A two-electron Si quantum dot in a magnetic field

Two electrons move in a continuous plane with ħω₀ = 2 meV of parabolic confinement and a perpendicular field of 10 T. Si is modelled by one band with m* = 0.19, dielectric constant 11.7 and |g*| = 2, taking 1 hartree = 27211.4 meV and μ_B = 0.057884 meV/T as exact. Is the ground state a singlet or a triplet?

Bounds on ε, on energies and on the fields at which levels change order are rounded outwards (lower ones down, upper ones up). Percentages come from the printed bounds.

In meV, ½ħω_c = 0.057884 × 10/0.19 = 3.04653, ħω = √(2² + 3.04653²) = 3.64436, and the effective hartree is 27211.4 × 0.19/11.7² = 37.7688. So the relative motion is p² + r²/4 + λ/r with λ = √(37.7688/3.64436) = 3.21926. If λ/r raises its lowest level of angular momentum m by ε, the energy is 3.64436(2 + m + ε) − 3.04653m, less 2 × 0.057884 × 10 = 1.1577 for the triplets of odd m. Only m ≥ 0 can win.

In the free state, Bazley gives ε ≥ min(λ/⟨r⟩, 2), and first order ε ≤ λ⟨r⟩/(2m + 1). The tangent 1/r ≥ 3/2a − r²/2a³ leaves an oscillator.
m | ⟨r⟩ | Bazley | a | tangent | first order
0 | √(π/2) | 2.000 | 2 | 2.4144 + 1(√0.1952 − 1), so 1.856 | 4.035
1 | (3/2)√(π/2) | 1.712 | 2.4 | 2.0120 + 2(√0.5343 − 1), so 1.473 | 2.018
2 | (15/8)√(π/2) | 1.369 | 2.7 | 1.7885 + 3(√0.6729 − 1), so 1.249 | 1.514
3 | (35/16)√(π/2) | 1.174 | 3 | 1.6096 + 4(√0.7615 − 1), so 1.100 | 1.261
4 | (315/128)√(π/2) | 1.043 | 3.3 | 1.4633 + 5(√0.8208 − 1), so 0.993 | 1.104

Now let f be that state times n powers of r. Rayleigh–Ritz gives upper bounds, and the inner projection λ/r ≥ λ|g⟩⟨g|r|g⟩⁻¹⟨g|, on the functions g = (free Hamiltonian − energy)f, gives lower ones.
m | at λ = 0 | simple bounds | n = 8
0 | 7.289 | [14.577, 21.994] | [16.17739, 16.17740]
1 | 6.729 | [12.967, 14.084] | [13.11691, 13.11692]
2 | 8.484 | [13.473, 14.002] | [13.62786, 13.62787]
3 | 7.925 | [12.202, 12.521] | [12.32671, 12.32672]
4 | 9.680 | [13.481, 13.704] | [13.58314, 13.58315]
The tangent at a = 3.6 puts m = 5 above 12.443 even with the Zeeman term, and rises by about 0.34 for each further m. So the ground state is the m = 3 triplet, with the m = 4 singlet 1.25642 to 1.25644 meV higher. The simple bounds already decide among the listed m.

The first five m have these energies at other fields, where a higher m may lie lower.
B (T) | ħω | λ | m = 0 | m = 1 | m = 2 | m = 3 | m = 4
0 | √(4 + 0²) = 2.000 | 4.346 | [10.038, 10.039] | [10.552, 10.553] | [11.729, 11.730] | [13.216, 13.217] | [14.863, 14.864]
2.5 | √(4 + 0.7616²) = 2.140 | 4.201 | [10.589, 10.590] | [10.101, 10.102] | [10.905, 10.906] | [11.459, 11.460] | [12.759, 12.760]
5 | √(4 + 1.523²) = 2.514 | 3.876 | [12.028, 12.029] | [10.624, 10.625] | [11.227, 11.228] | [11.048, 11.049] | [12.214, 12.215]
15 | √(4 + 4.570²) = 4.988 | 2.752 | [20.838, 20.839] | [16.263, 16.264] | [16.887, 16.888] | [14.676, 14.677] | [16.235, 16.236]
20 | √(4 + 6.093²) = 6.413 | 2.427 | [25.564, 25.565] | [19.562, 19.563] | [20.398, 20.399] | [17.368, 17.369] | [19.319, 19.320]
30 | √(4 + 9.140²) = 9.356 | 2.009 | [34.864, 34.865] | [26.182, 26.183] | [27.590, 27.591] | [23.051, 23.052] | [25.898, 25.899]

These selected pairs of levels provably change order:
m | n | between (T) | width/upper end | time
0 and 1 | 2 | not resolved | – | –
0 and 1 | 3 | 1.233 and 1.270 | 2.9% | 0.22 s
0 and 1 | 4 | 1.25262 and 1.25263 | 0.00080% | 0.18 s
1 and 3 | 8 | 6.46170 and 6.46171 | 0.00015% | 0.23 s